Two bosons in a one-dimensional trap with a point barrier

Two identical bosons A of mass 1 move on a continuous line, each in a harmonic trap with ħ = ω = 1, at whose centre sits a fixed point barrier B. Pairs repel by gδ(x − x′), with g(AA) = 10 and g(AB) = 5. E is the lowest level of even parity.

Bounds are rounded outwards (lower ones down, upper ones up). Gaps come from the printed numbers.

In mass-scaled coordinates this is a plane oscillator, where a pair of reduced mass μ makes a δ line of strength γ = g√μ: 10√(1/2) = 7.0711 for AA and 5√1 = 5.0000 for AB. Each ordering fills a wedge of angle φ, with cos²φ = (1/2) × 1/1² = 1/2 (45.00°) for AAB and φ = 90° for ABA. Free levels are 1, 3, 3, 5, 5, 5, 7, 7, …, and hard cores on all three pairs give 1 + 180°/90.00° in ABA, so 1 ≤ E ≤ 3.

In the free state with (0, 0) quanta along and across AA, √π V = 7.0711 + 2 × 5.0000 ≈ 17.071, so first order estimates 1 + 17.071/√π = 10.631, beyond even the hard-core value.

Weinstein weakens each line by letting it act on only n Hermite modes. With G their free resolvent, each negative eigenvalue of 1/γ + G(ε) is a level lifted above ε. Take ε = 2.36 and the mode exp(−x²/2), which leaves 1.86 for the motion across. On one line G = Γ(−0.68)/2Γ(−0.18) = 0.32388. Between lines √π G = Σⱼ C(2j, j) 4⁻ʲ cos²ʲφ/(2j + 1 − ε):
AA and AB: −1/1.36 + (1/4)/0.64 + (3/32)/2.64 + (5/128)/4.64 + (35/2048)/6.64 + …, so the whole series gives G = −0.16741
AB and the other AB: −1/1.36, so G = −0.41485.
On AA and the normalized sum of the AB modes (whose coupling to AA gains √2), 1/γ + G = [[0.14142 + 0.32388, −0.23675], [−0.23675, 0.20000 + 0.32388 − 0.41485]], with eigenvalues −0.0091 and 0.583. Of one free level under 2.36, none can stay, so E ≥ 2.36. At 2.41, [[0.520, −0.189], [−0.189, 0.178]] lifts zero of one, too few.

Rayleigh–Ritz with polynomials in each wedge's polar coordinates gives upper bounds. Gaps are relative to the shift from 1, about 1.79.
n | trial functions | lower | upper | gap | time
1 | hard cores | 2.36 | 3.00 | 36% | 40 ms
2 | 15 | 2.755 | 2.786 | 1.7% | 50 ms
4 | 45 | 2.7807 | 2.7852 | 0.25% | 60 ms
8 | 91 | 2.78416 | 2.78516 | 0.056% | 90 ms
16 | 191 | 2.78488 | 2.78515 | 0.015% | 0.16 s
32 | 305 | 2.785069 | 2.785148 | 0.0044% | 0.38 s
So 2.785069 ≤ E ≤ 2.785148. Eight modes give 2.590 without AA (whose trial ⟨V⟩ is 0.010) and 1.850 without AB (whose trial ⟨V⟩ is 0.197).

The same methods enclose the other low levels of this symmetry.
level | free | bounds (lower at n = 8) | all cores hard
second | 3 | [4.38709, 4.38725] | 1 + 180°/45.00° ≈ 5.000 in AAB
third | 3 | [4.7400, 4.7433] | 3 + 180°/90.00° ≈ 5.000 in ABA
fourth | 5 | [6.30137, 6.30186] | 3 + 180°/45.00° ≈ 7.000 in AAB
fifth | 5 | [6.6705, 6.6719] | 5 + 180°/90.00° ≈ 7.000 in ABA
sixth | 5 | [6.7067, 6.7129] | 1 + 540°/90.00° ≈ 7.000 in ABA

Scaling all couplings:
g(AA), g(AB) | lower at n = 16 | upper
1, 0.5 | 1.72269 | 1.72281
5, 2.5 | 2.58585 | 2.58620
20, 10 | 2.89010 | 2.89031
100, 50 | 2.97743 | 2.97759